Random isotopes in a harmonic maple-leaf lattice: the zero-point energy

Atoms of mass 1 on the infinite maple-leaf lattice (the 3.3.3.3.6 tiling, whose bonds form disjoint hexagons, disjoint triangles and dimers) have one displacement x each. A site has 2 hexagon bonds, 2 triangle bonds and 1 dimer bond. A bond costs ½K(x_i − x_j)², with K = 2 (hexagon), 1 (triangle) and 4 (dimer). Independently, with probability 1/2, each atom has its mass multiplied by 3.
Bound the quantum ground-state energy per atom, e, with ħ = 1.

Bounds and ranges, including those in percent, are rounded outwards (lower ends down, upper ends up). Gaps and other percentages come from the printed bounds.

Let ξ = 1 or 1/3 be the factor on an atom's inverse mass, so that ξ_k = ⟨ξᵏ⟩ = 2/3, 5/9, 14/27, 41/81, 122/243. With D the force-constant matrix in mass-weighted coordinates, e = ½ tr √D per atom. This is 1.50635 to 1.50640 if every ξ = 1, and 0.86969 to 0.86972 if every ξ = 1/3. It is jointly concave in the ξ's and, as a trace norm, jointly convex in their square roots. By Jensen's inequality, the uniform crystal with ξ = 2/3 gives e ≤ 1.2300, and that with ξ = 0.622 ≤ ⟨√ξ⟩² gives e ≥ 1.1880. The latter is also the energy of two pure domains, up to rounding.

At most μ₀ = 1 mode per atom can have ω > 0. The moments μ_k = tr Dᵏ per atom are sums over closed walks on the atoms. Staying has the weight 10/m, and stepping along a bond −K/m. Using one atom j times brings a factor ξ_j:
μ₁ = 10ξ₁ = 20/3
μ₂ = 100ξ₂ + 26ξ₁² = 604/9
μ₃ = 1000ξ₃ + 780ξ₁ξ₂ − 50ξ₁³ = 21400/27
μ₄ = 10000ξ₄ + 10400ξ₁ξ₃ + 5490ξ₂² − 1228ξ₁²ξ₂ + 80ξ₁⁴ = 815170/81
μ₅ = 100000ξ₅ + 130000ξ₁ξ₄ + 144500ξ₂ξ₃ − 5700ξ₁²ξ₃ − 7390ξ₁ξ₂² + 880ξ₁³ξ₂ − 680ξ₁⁵ = 3588860/27

Now 2e sums ω over the modes, and μ_k sums ω²ᵏ. By Hölder's inequality, e ≤ ½√(μ₀μ₁) ≤ 1.2910 and e ≥ ½√(μ₁³/μ₂) ≥ 1.0505. Polynomials that are nonnegative for ω ≥ 0 and have no odd power beyond ω, summed over the modes, do better:
(ω − 1.5)²(ω − 3.5)²(ω² + 10ω + 30.25) = ω⁶ − 34.25ω⁴ + 576.4375ω² − 1312.5ω + 833.765625 ≥ 0, so 2625e ≤ 833.765625μ₀ + 576.4375μ₁ − 34.25μ₂ + μ₃, or e ≤ 1.2079.
ω(ω − 3)⁴(ω³ + 12ω² + 52.2ω + 86.4) = ω⁸ − 37.8ω⁶ + 567ω⁴ − 5103ω² + 6998.4ω ≥ 0, so 13996.8e ≥ 5103μ₁ − 567μ₂ + 37.8μ₃ − μ₄, or e ≥ 1.1334.

Such polynomials with n double roots need the moments up to μ_2n, and the best roots are Gauss nodes. The moments are exact, from an expansion in the fluctuations of ξ with the listed number of terms.
n | μ_2n/μ_(2n−1) | terms | e ≥ | e ≤ | gap/upper bound | seconds from n − 1 to n
2 | 12.7 | 438 | 1.152 | 1.207 | 4.6% | 0.004
3 | 13.5 | 2686 | 1.1744 | 1.1969 | 1.9% | 0.009
4 | 14.0 | 15141 | 1.1826 | 1.1933 | 0.90% | 0.03
5 | 14.3 | 81668 | 1.1859 | 1.1922 | 0.53% | 0.2
6 | 14.5 | 431623 | 1.1877 | 1.1916 | 0.33% | 1
7 | 14.6 | 2246448 | 1.18879 | 1.19125 | 0.21% | 9
In all, 1.18879 ≤ e ≤ 1.19125.

The random mixture lies 0.06% to 0.28% above two pure domains, so zero-point motion strictly favours demixing. At other probabilities, with n = 6 or the domains for the lower bound:
probability | μ₁ | μ₂ | e ≥ | e ≤ | excess over domains
0.1 | 28/3 | 113.76 | 1.44268 (domains) | 1.44432 | at most 0.12%
0.25 | 25/3 | 575/6 | 1.34718 (domains) | 1.34998 | at most 0.21%
0.75 | 5 | 239/6 | 1.02885 (domains) | 1.03172 | at most 0.28%
0.9 | 4 | 24.16 | 0.93335 (domains) | 0.93520 | at most 0.20%